Which operators carry a lower bound: 4 electrons in 5 orbitals of chlorocarbene with its C–H bond stretched to 1.45 Å

Chlorocarbene (CHCl, SMILES [CH]Cl), with its C–H bond stretched from 1.11 to 1.45 Å. Bond lengths in Å: C–Cl 1.64. We keep 4 electrons in 5 atom-centred combinations of RHF/cc-pVDZ orbitals, and freeze the other 20. They are 1 = sp(C→Cl), 2 = sp(Cl→C), 3 = sp(C→H), 4 = s(H), 5 = p(C).

Let a_p and b_p remove an up and a down electron from orbital p, and E_pq = a_p†a_q + b_p†b_q. Then H = Σ h_pq E_pq + ½ Σ (pq|rs) (E_pq E_rs − δ_qr E_ps) is defined by these rounded integrals, with h_pq = h_qp and (pq|rs) = (qp|rs) = (rs|pq). Any others are set to zero. That can drop small repulsion integrals, apart from their mean field, which we add to h. With that and the rounding, this H is only a model of the active space. Energies are in millihartree.
h11 = −1938, h22 = −1771, h33 = −1826, h44 = −1429, h55 = −1618, h12 = −495, h13 = −150, h14 = −16, h23 = −49, h24 = −19, h34 = −227
(11|11) = 773, (11|22) = 462, (11|33) = 615, (11|44) = 315, (11|55) = 572, (22|22) = 683, (22|33) = 352, (22|44) = 231, (22|55) = 367, (33|33) = 724, (33|44) = 405, (33|55) = 556, (44|44) = 720, (44|55) = 306, (55|55) = 566
(12|12) = 20, (13|13) = 58, (14|14) = 2, (15|15) = 45, (23|23) = 3, (25|25) = 4, (34|34) = 12, (35|35) = 45, (45|45) = 2
(11|12) = 36, (11|13) = 21, (11|14) = 5, (11|23) = 4, (11|24) = −4, (11|34) = −21, (22|12) = 46, (22|13) = 18, (22|14) = 5, (22|23) = −10, (22|24) = −8, (22|34) = −6, (33|12) = 4, (33|13) = 27, (33|14) = 3, (33|23) = 10, (33|34) = −4, (44|12) = 3, (44|13) = 17, (44|14) = −5, (44|23) = 8, (44|24) = 3, (44|34) = 14, (55|12) = 5, (55|13) = 3, (55|14) = 5, (55|23) = 6, (55|24) = −3, (55|34) = −15
(12|13) = 7, (13|14) = −4, (13|23) = −2, (13|24) = 2, (13|34) = 5, (15|25) = −3, (15|35) = 14

E₀ is the lowest energy of this finite-basis H for 4 electrons with total spin 0. ⟨H⟩ is linear in the moments γ_pq = ⟨E_pq⟩ and Γ(pq|rs) = ⟨E_pq E_rs⟩ − δ_qr γ_ps, the spin-free one- and two-electron reduced density matrices (RDMs). As H is real, we can take the state to be real, with γ_pq = γ_qp and Γ(pq|rs) = Γ(rs|pq) = Γ(qp|sr). Minimizing ⟨H⟩ over all values of the moments that meet a chosen set of necessary conditions is a semidefinite program, and gives a lower bound (the variational 2-RDM method, or bootstrap).

Our operators are the excitations E_pq, the triplet excitations M_pq = √6 b_p†a_q, the singlet pairs S_pq = b_q a_p + b_p a_q, the triplet pairs T_pq = √6 a_q a_p, the hole pairs S† and T†, and c_p = √2 a_p and c†. The square roots only clear fractions. Averaging a state over all directions of its spin leaves γ and Γ unchanged, so we always do so, for trial states too. Then γ and Γ determine the averages of our operators' products. Normal ordering gives
⟨E_pq†E_rs⟩ = δ_pr γ_qs + Γ(qp|rs)
⟨M_pq†M_rs⟩ = 3δ_pr γ_qs − Γ(qp|rs) − 2Γ(qs|rp)
⟨S_pq†S_rs⟩ = Γ(pr|qs) + Γ(ps|qr)
⟨T_pq†T_rs⟩ = Γ(pr|qs) − Γ(ps|qr)
For holes, add 2δ_pq w_rs + 2δ_rs w_pq − δ_ps w_rq − δ_rq w_ps to each Γ(pq|rs), where w = δ − γ.

The N-representability conditions that we impose are:
- Sum rules, two for the number of electrons and one for the total spin: Σ γ_pp = 4, Σ_r Γ(pq|rr) = 3γ_pq and Σ_r Γ(pr|rq) = 0.
- Box bounds: 0 ≤ γ_pp ≤ 2, 0 ≤ Γ(pp|qq) ≤ 4, and any other γ is within ±1 and Γ within ±2.
- ⟨A†A⟩ ≥ 0 for each single operator A above.
- The square O†O has ⟨O†O⟩ ≥ 0 for every real combination O of the operators in a chosen basis, so that their moment matrix ⟨A†B⟩ is positive semidefinite. It has a block for each type of operator, and the constant 1 counts as type E. Complete blocks give the P (S, T), Q (S†, T†) and G (E, M) conditions.

This H is small enough to diagonalize, so we do that first. To make a trial state, we take the main kets of the exact lowest state, and optimize and round their amplitudes. This trial state, which we don't normalize, gives an upper bound. In its kets, pq creates the singlet pair a_p†b_q† + a_q†b_p†, and pp creates a_p†b_p†.
ψ = 100|22 34⟩ + 99|12 34⟩ + 84|22 33⟩ + 75|12 33⟩ + 72|11 34⟩ + 68|12 44⟩ + 62|22 44⟩ + 55|11 44⟩ + 51|11 33⟩ − 9|24 33⟩ − 6|14 33⟩ − 5|11 24⟩ + 5|23 44⟩ − 4|12 55⟩ + 4|13 44⟩ − 4|22 55⟩ − 3|11 22⟩ − 3|11 55⟩ + 3|13 24⟩ + 3|14 22⟩ − 2|11 23⟩ − 2|34 55⟩ − 2|44 55⟩ + |24 55⟩
Its energy is U ≈ −5733.487, and its correlation energy, counted from the determinant of its most occupied natural orbitals, is 38. The orbitals hold 0.86, 1.14, 1.05, 0.95 and 0.00 electrons. By the gap we mean U minus the lower bound, and by a gain or loss a rise or fall of the lower bound. We also use E₀ to judge our progress and decide when to stop.

We start with all 111 operators in the basis. The bound is then −5734.795, and the gap is 1.308. Adding the T1 and T2 conditions as well, ⟨O†O + OO†⟩ ≥ 0 for every cubic O, would leave 0.189. The question is which of our operators the bound needs, if we let the gap grow to a limit of about 10. Choices are made before rounding, and ties or very near ties are broken arbitrarily. Gains, losses and computed bounds follow from the rounded gaps, so a very small gain or loss shows as zero. Moments, matrix entries, weights and other diagnostics are each rounded from unrounded values, so they can disagree in the last digits, or show as zero when small. Numbers are computed in floating point unless they are called proved. Proved bounds are rounded outwards, and the windows between them come from the printed numbers, as do percentages. By the minimizer we mean the optimal moments, taken near their analytic centre if they aren't unique.

Leaving aside the smallest blocks:
block | operators | gap without it | gap with no other block
E | 26 | 30.8 | 55.9
M | 25 | 2.852 | 64.2
S | 15 | 3.41 | 893
S† | 15 | 2.168 | 698
T | 10 | 1.759 | 1661
T† | 10 | 1.308 | 1678

The dual solution is a certificate: it writes ⟨H⟩ as the bound plus nonnegative terms, such as weighted squares. A term's slack is its value in ψ, so the slacks add up to the gap and show where the bound, or ψ, falls short. In a tight certificate, an operator's square can therefore have a large weight only if the operator nearly annihilates ψ. A certificate's split into squares isn't unique, so squares that we quote in different places can come from different splits.

These are some of the certificate's main squares:
weight | operator | slack
294 | E22 − 0.51 E21 + 0.38 E12 − 0.79 + … | 0.18
184 | E11 + 0.49 E21 − 0.38 E44 − 0.54 + … | 0.24
149 | E44 + 0.58 E34 − 0.52 E43 − 0.52 E33 + … | 0.13
141 | M11 + 0.62 M22 + 0.55 M33 + 0.49 M44 + … | 0.06
52 | M22 − 0.74 M21 + 0.48 M44 + 0.46 M12 + … | 0.04
The operator E22 − 1.2 E21 takes an electron from the antibonding combination of sp(Cl→C) and sp(C→Cl), φ2 − 1.2φ1 (where φ_p is orbital p), which holds only 0.012 electrons. So its square averages to only 0.047 in ψ, against 1.7 for E22 alone.
The operator E44 − E43 takes an electron from the antibonding combination of s(H) and sp(C→H), φ4 − φ3, which holds only 0.05 electrons. So its square averages to only 0.17 in ψ, against 1.3 for E44 alone.
The sum M11 + M22 is √6 times the spin-lowering operator of sp(C→Cl) and sp(Cl→C) together, whose spins largely cancel: its square averages to 0.013 in ψ, against 1.7 for M11 alone.

We first remove the whole of blocks T†, c and c†, which leaves a gap of 1.308. We then try removing each operator in turn, and drop E25, E45, E53, E55, M13, M15, M25, M35, M45, M51, M52, M53, M54, M55, S15, S25, S35, S45, S15†, S25†, S35†, S45†, T13 and T25, which add little. That leaves a gap of 1.351. From here we remove one operator at a time. Removing an operator is like adding an infinite ε to its diagonal entry in the moment matrix. As ε grows, the bound falls at the rate Z, the operator's diagonal entry in the certificate's Gram matrix. But Z shrinks as other operators take over, at first over the range r = −Z/(dZ/dε). So Zr is a rough guide to the loss. It is usually too low, and far too low if the others can't take over fully. One extra solve gives Z and r for every operator, from the interior-point solver's Hessian on the central path at a barrier weight of gap/200. The first time, we try every removal by solving again. After that we try the four with the least Zr, five at random, and those that lost least when last tried. We take the one that loses least, and the tables show it with a random sample of the others that we tried.

Next we remove these, with the gap after each: E51 → 1.359; E15 → 1.361; E35 → 1.361; E52 → 1.361; E54 → 1.361; M23 → 1.371; T14 → 1.384; T23 → 1.397; M32 → 1.414.

With 58 operators left, the gap is 1.414. We try 11 removals, and show 8.
operator | Z | r | Zr | loss
M11 | 152 | 0.0067 | 1.0 | 0.367
M14 | 0.57 | 0.035 | 0.020 | 0.048
M42 | 0.44 | 0.037 | 0.016 | 0.025
S14† | 1.8 | 0.014 | 0.025 | 0.030
S23† | 1.8 | 0.011 | 0.020 | 0.041
S24† | 2.3 | 0.0089 | 0.020 | 0.026
T12 | 24 | 0.0015 | 0.036 | 0.221
T45 | 5.8 | 0.0024 | 0.014 | 0.058
We remove M42, which moves an electron from sp(Cl→C) to s(H) and flips its spin.

Next we remove these, with the gap after each: S24† → 1.457; S14† → 1.462; S23† → 1.533.

With 54 operators left, the gap is 1.533. We try 15 removals, and show 6.
operator | Z | r | Zr | loss
E41 | 11 | 0.010 | 0.11 | 0.186
M22 | 88 | 0.0041 | 0.36 | 0.331
M41 | 0.44 | 0.12 | 0.053 | 0.081
S22 | 7.1 | 0.0053 | 0.038 | 0.129
S13† | 0.23 | 0.20 | 0.046 | 0.067
T12 | 19 | 0.0016 | 0.030 | 0.186
We remove S13†, which puts a singlet pair into sp(C→Cl) and sp(C→H).

With 53 operators left, the gap is 1.600. We try 9 removals, and show 6.
operator | Z | r | Zr | loss
1 | 196 | 0.00048 | 0.094 | 0.185
E14 | 3.2 | 0.011 | 0.035 | 0.169
M41 | 0.44 | 0.12 | 0.053 | 0.082
S24 | 6.3 | 0.010 | 0.063 | 0.107
S44† | 6.3 | 0.0049 | 0.031 | 0.155
T45 | 5.2 | 0.0029 | 0.015 | 0.080
We remove T45, which takes a triplet pair from s(H) and p(C). That makes the constant matter more: its loss rises from 0.185 to 0.290.
The new minimizer has Γ(34|55) = 0.004 (0.000 in ψ; coefficient −30 in ⟨H⟩, counting every term with this moment) and Γ(35|54) = −0.0021 (−0.0001 in ψ; coefficient 0 in ⟨H⟩). For A = T35 and B = T45,
⟨A†A⟩ = Γ(33|55) − Γ(35|53) = 0.001
⟨A†B⟩ = Γ(34|55) − Γ(35|54) = 0.0063, ⟨B†B⟩ = Γ(44|55) − Γ(45|54) = 0.002
So O = A − B has ⟨O†O⟩ = −0.010, against 0.0003 in ψ.

Next we remove S24, which leaves a gap of 1.739.

With 51 operators left, the gap is 1.739. We try 10 removals, and show 7.
operator | Z | r | Zr | loss
E24 | 26 | 0.011 | 0.29 | 1.31
M14 | 0.94 | 0.032 | 0.030 | 0.090
M41 | 0.46 | 0.14 | 0.064 | 0.128
S14 | 0.87 | 0.033 | 0.029 | 0.035
S33 | 10 | 0.0065 | 0.065 | 8.50
S11† | 8.8 | 0.013 | 0.11 | 0.229
T15 | 16 | 0.010 | 0.16 | 0.358
We remove S14, which takes a singlet pair from sp(C→Cl) and s(H).
The new minimizer has Γ(15|35) = −0.012 (−0.002 in ψ; coefficient 28 in ⟨H⟩). For A = S55, B = S13 and C = S14,
⟨A†A⟩ = 2Γ(55|55) = 0.006
⟨A†B⟩ = 2Γ(15|35) = −0.025, ⟨B†B⟩ = Γ(11|33) + Γ(13|31) = 0.405
⟨A†C⟩ = 2Γ(15|45) = 0, ⟨B†C⟩ = Γ(11|34) + Γ(13|41) = 0.408, ⟨C†C⟩ = Γ(11|44) + Γ(14|41) = 0.452
So O = A + 0.5B − 0.5C has ⟨O†O⟩ = −0.0088, against 0.013 in ψ.

Next we remove M14, which leaves a gap of 1.858.

With 49 operators left, the gap is 1.858. We try 17 removals, and show 5.
operator | Z | r | Zr | loss
E23 | 16 | 0.013 | 0.21 | 2.62
E32 | 7.7 | 0.015 | 0.12 | 0.364
M24 | 0.071 | 0.76 | 0.054 | 0.097
M41 | 0.46 | 0.19 | 0.087 | 0.213
T12 | 19 | 0.0019 | 0.036 | 0.122
We remove M24, which moves an electron from s(H) to sp(Cl→C) and flips its spin.
The new minimizer has Γ(12|21) = 0.556 (0.552 in ψ; coefficient 20 in ⟨H⟩) and Γ(11|22) = 0.5584 (0.5549 in ψ). For A = M11, B = M22, C = M31 and D = M24,
⟨A†A⟩ = 3γ11 − 3Γ(11|11) = 1.67203
⟨A†B⟩ = −Γ(11|22) − 2Γ(12|21) = −1.66987, ⟨B†B⟩ = 3γ22 − 3Γ(22|22) = 1.67858
⟨A†C⟩ = −3Γ(11|13) = −0.0766, ⟨B†C⟩ = −2Γ(12|23) − Γ(13|22) = −0.0317, ⟨C†C⟩ = 3γ11 − 2Γ(11|33) − Γ(13|31) = 1.30
⟨A†D⟩ = −Γ(11|24) − 2Γ(12|41) = 0.0131, ⟨B†D⟩ = 3γ24 − 3Γ(22|24) = −0.0698, ⟨C†D⟩ = −Γ(13|24) − 2Γ(14|23) = −0.038, ⟨D†D⟩ = 3γ44 − 2Γ(22|44) − Γ(24|42) = 1.30
So O = A + B + 0.08C + 0.05D has ⟨O†O⟩ = −0.00086, against 0.0043 in ψ.

Next we remove T12, which leaves a gap of 2.052.

With 47 operators left, the gap is 2.052. We try 11 removals, and show 9.
operator | Z | r | Zr | loss
E12 | 60 | 0.043 | 2.6 | 3.16
M34 | 20 | 0.026 | 0.52 | 0.635
M44 | 33 | 0.0054 | 0.18 | 0.166
S11 | 33 | 0.0075 | 0.25 | 8.30
S23 | 2.9 | 0.012 | 0.035 | 0.374
S33† | 4.7 | 0.013 | 0.061 | 0.322
S34† | 14 | 0.0091 | 0.13 | 0.461
S44† | 10 | 0.0086 | 0.086 | 0.132
S55† | 0.064 | 2.2 | 0.14 | 0.171
We remove S44†, which puts a singlet pair into s(H). That makes M33 matter more: its loss rises from 0.323 to 0.721.
The new minimizer has Γ(24|24) = −0.013 (−0.003 in ψ; coefficient 0 in ⟨H⟩). For A = S22†, B = S44†, C = S34† and D = S12†,
⟨A†A⟩ = 4 − 4γ22 + 2Γ(22|22) = 0.599
⟨A†B⟩ = 2Γ(24|24) = −0.0262, ⟨B†B⟩ = 4 − 4γ44 + 2Γ(44|44) = 0.789
⟨A†C⟩ = 2Γ(23|24) = −0.0099, ⟨B†C⟩ = −2γ34 + 2Γ(34|44) = −1.0097, ⟨C†C⟩ = 2 − γ33 − γ44 + Γ(33|44) + Γ(34|43) = 1.299
⟨A†D⟩ = −2γ12 + 2Γ(12|22) = −0.8149, ⟨B†D⟩ = 2Γ(14|24) = 0.0049, ⟨C†D⟩ = Γ(13|24) + Γ(14|23) = 0.0336, ⟨D†D⟩ = 2 − γ11 − γ22 + Γ(11|22) + Γ(12|21) = 1.118
So O = A + B + 0.8C + 0.7D has ⟨O†O⟩ = −0.013, against 0.011 in ψ.

With 46 operators left, the gap is 2.184. We try 11 removals, and show 7.
operator | Z | r | Zr | loss
E22 | 215 | 0.0039 | 0.84 | 21.58
M44 | 36 | 0.011 | 0.40 | 0.467
S23 | 4.8 | 0.016 | 0.077 | 0.377
S55 | 130 | 0.051 | 6.6 | 127.6
S33† | 3.4 | 0.026 | 0.088 | 0.640
S34† | 1.4 | 0.047 | 0.066 | 0.342
S55† | 0.043 | 2.7 | 0.12 | 0.142
We remove S55†, which puts a singlet pair into p(C).
The new minimizer has Γ(12|12) = 0.413 (0.417 in ψ; coefficient 20 in ⟨H⟩) and Γ(22|22) = 0.580 (0.584 in ψ). For A = S12†, B = S22†, C = S11† and D = S55†,
⟨A†A⟩ = 2 − γ11 − γ22 + Γ(11|22) + Γ(12|21) = 1.1174
⟨A†B⟩ = −2γ12 + 2Γ(12|22) = −0.81576, ⟨B†B⟩ = 4 − 4γ22 + 2Γ(22|22) = 0.5996
⟨A†C⟩ = −2γ12 + 2Γ(11|12) = −1.1376, ⟨B†C⟩ = 2Γ(12|12) = 0.8253, ⟨C†C⟩ = 4 − 4γ11 + 2Γ(11|11) = 1.1722
⟨A†D⟩ = 2Γ(15|25) = −0.055, ⟨B†D⟩ = 2Γ(25|25) = −0.053, ⟨C†D⟩ = 2Γ(15|15) = −0.039, ⟨D†D⟩ = 4 − 4γ55 + 2Γ(55|55) = 3.99
So O = A + 0.8B + 0.4C + 0.03D has ⟨O†O⟩ = −0.0016, against 0.0018 in ψ.

Next we remove S11†, which leaves a gap of 2.490.

With 44 operators left, the gap is 2.490. We try 11 removals, and show 7.
operator | Z | r | Zr | loss
1 | 188 | 0.00072 | 0.14 | 0.296
M33 | 98 | 0.011 | 1.1 | 0.75
M41 | 0.42 | 0.20 | 0.084 | 0.190
S11 | 31 | 0.011 | 0.34 | 90.3
S12 | 19 | 0.0064 | 0.12 | 12.83
S23 | 4.4 | 0.016 | 0.070 | 0.332
S34† | 1.7 | 0.066 | 0.11 | 0.368
We remove M41, which moves an electron from sp(C→Cl) to s(H) and flips its spin. That makes E33 matter more: its loss rises from 1.93 to 3.00.
The new minimizer has γ13 = 0.061 (0.052 in ψ; coefficient −300 in ⟨H⟩) and Γ(13|43) = 0.022 (0.030 in ψ; coefficient 10 in ⟨H⟩). For A = M43, B = M33, C = M31 and D = M41,
⟨A†A⟩ = 3γ33 − 2Γ(33|44) − Γ(34|43) = 1.184
⟨A†B⟩ = −3Γ(33|34) = −1.5107, ⟨B†B⟩ = 3γ33 − 3Γ(33|33) = 1.945
⟨A†C⟩ = −3Γ(13|43) = −0.065, ⟨B†C⟩ = 3γ13 − 3Γ(13|33) = 0.089, ⟨C†C⟩ = 3γ11 − 2Γ(11|33) − Γ(13|31) = 1.305
⟨A†D⟩ = 3γ13 − 2Γ(13|44) − Γ(14|43) = 0.097, ⟨B†D⟩ = −2Γ(13|34) − Γ(14|33) = −0.057, ⟨C†D⟩ = −2Γ(11|34) − Γ(13|41) = −1.222, ⟨D†D⟩ = 3γ11 − 2Γ(11|44) − Γ(14|41) = 1.270
So O = A + 0.8B − 0.4C − 0.4D has ⟨O†O⟩ = −0.013, against 0.021 in ψ.

Next we remove these, with the gap after each: M31 → 2.890; S34† → 3.18; S22† → 3.29; S12† → 3.29; S33† → 3.29; S23 → 3.71.

With 37 operators left, the gap is 3.71. We try 11 removals, and show 6.
operator | Z | r | Zr | loss
M11 | 127 | 0.0070 | 0.89 | 0.51
S11 | 10 | 0.015 | 0.15 | 89.9
S12 | 11 | 0.019 | 0.21 | 13.20
T15 | 17 | 0.017 | 0.29 | 2.82
T24 | 0.41 | 0.95 | 0.39 | 0.52
T35 | 43 | 0.0067 | 0.29 | 2.82
We remove M11, which flips the spin in sp(C→Cl).
The new minimizer has Γ(11|22) = 0.564 (0.555 in ψ) and Γ(11|34) = 0.808 (0.816 in ψ; coefficient −42 in ⟨H⟩). For A = M11, B = M12, C = M34 and D = M43,
⟨A†A⟩ = 3γ11 − 3Γ(11|11) = 1.683
⟨A†B⟩ = 3γ12 − 3Γ(11|12) = 1.7041, ⟨B†B⟩ = 3γ22 − 2Γ(11|22) − Γ(12|21) = 1.724
⟨A†C⟩ = −Γ(11|34) − 2Γ(13|41) = 0.008, ⟨B†C⟩ = −Γ(12|43) − 2Γ(13|42) = −0.027, ⟨C†C⟩ = 3γ44 − 2Γ(33|44) − Γ(34|43) = 0.902
⟨A†D⟩ = −Γ(11|34) − 2Γ(13|41) = 0.008, ⟨B†D⟩ = −Γ(12|34) − 2Γ(14|32) = 0.018, ⟨C†D⟩ = −3Γ(34|34) = −1.008, ⟨D†D⟩ = 3γ33 − 2Γ(33|44) − Γ(34|43) = 1.169
So O = A − B − 0.5C − 0.46D has ⟨O†O⟩ = −0.018, against 0.015 in ψ.

Next we remove these, with the gap after each: T24 → 4.78; T34 → 4.78; M34 → 5.77.

With 33 operators left, the gap is 5.77. We try 17 removals, and show 8.
operator | Z | r | Zr | loss
E14 | 18 | 0.059 | 1.1 | 2.88
E21 | 108 | 0.12 | 13 | 19.78
E32 | 28 | 0.040 | 1.1 | 2.35
M33 | 13 | 0.065 | 0.85 | 2.88
M44 | 63 | 0.24 | 15 | 12.08
S11 | 7.0 | 0.032 | 0.22 | 89.7
S34 | 60 | 0.21 | 13 | 17.75
T35 | 37 | 0.025 | 0.93 | 3.20
We remove E32, which moves an electron from sp(Cl→C) to sp(C→H). That makes the constant matter more: its loss rises from 5.49 to 17.10.
The new minimizer has Γ(12|13) = 0.09 (0.03 in ψ; coefficient 14 in ⟨H⟩) and Γ(13|32) = −0.476 (−0.511 in ψ; coefficient −4 in ⟨H⟩). For A = E31, B = E32, C = E11 and D = E12,
⟨A†A⟩ = γ11 + Γ(13|31) = 0.421
⟨A†B⟩ = γ12 + Γ(13|32) = 0.497, ⟨B†B⟩ = γ22 + Γ(23|32) = 0.54
⟨A†C⟩ = Γ(11|13) = 0.059, ⟨B†C⟩ = Γ(11|23) = 0.028, ⟨C†C⟩ = γ11 + Γ(11|11) = 1.17
⟨A†D⟩ = Γ(12|13) = 0.088, ⟨B†D⟩ = Γ(12|23) = −0.051, ⟨C†D⟩ = γ12 + Γ(11|12) = 1.38, ⟨D†D⟩ = γ22 + Γ(12|21) = 1.69
So O = A − 0.9B + 0.6C − 0.6D has ⟨O†O⟩ = −0.12, against 0.035 in ψ.

Every removal that we try now would take the gap past our limit, so we stop. A check of all the removals shows that the cheapest, of M12, would raise it to 13.93. We end with these 32 operators, for which the bound is −5741.61 and the gap is 8.12:
Block E: all but E15, E25, E32, E35, E45, E51, E52, E53, E54 and E55
Block M: M12, M21, M22, M33, M43, M44
Block S: S11, S12, S13, S22, S33, S34, S44, S55
Block T: T15, T35

Losses don't add. Two operators that can stand in for each other lose more together than the sum, and two that need each other lose less. We try a random 40 of the 319 pairs that share an orbital or a block. These are the three that lose most relative to the sum, the two that lose least, and two more at random:
A | B | without A | without B | without both
1 | E31 | 17.10 | 38.7 | 138.0
E11 | S12 | 47.8 | 15.96 | 194.3
E14 | M21 | 9.21 | 9.77 | 53.8
E24 | M22 | 30.6 | 11.03 | 35.7
E41 | M12 | 8.33 | 5.81 | 12.45
M22 | M44 | 11.03 | 13.70 | 24.9
S34 | S44 | 21.23 | 25.6 | 26.0

The sum-of-squares certificate for the conditions that we chose, rounded to rational numbers and verified in exact arithmetic, proves E₀ ≥ −5741.61. These are some of its main squares:
weight | operator | slack
347 | E22 − 0.38 E21 + 0.31 E12 − 0.84 + … | 0.5
210 | E44 + 0.38 E34 − 0.36 E43 − 0.7 + … | 0.5
158 | E11 + 0.64 E21 + 0.31 E31 − 1.44 + … | 0.9
104 | M22 − 0.74 M21 + 0.51 M44 + 0.47 M12 + … | 0.2
68 | S44 − 0.84 S34 + 0.25 S33 + 0.23 S22 + … | 0.3
46 | M44 − 0.74 M43 + 0.46 M33 + 0.34 M21 + … | 0.9
The operator E21 − 0.9 E22 takes an electron from the antibonding combination of sp(C→Cl) and sp(Cl→C), φ1 − 0.9φ2, which holds only 0.012 electrons. So its square averages to only 0.026 in ψ, against 1.4 for E21 alone.

With the trial state, we have proved −5741.61 ≤ E₀ ≤ −5733.48, a window of 8.13, or 21% of ψ's correlation energy. Our earlier diagonalization gave E₀ ≈ −5733.68, so the lower bound is off by 7.93 and the upper by 0.20.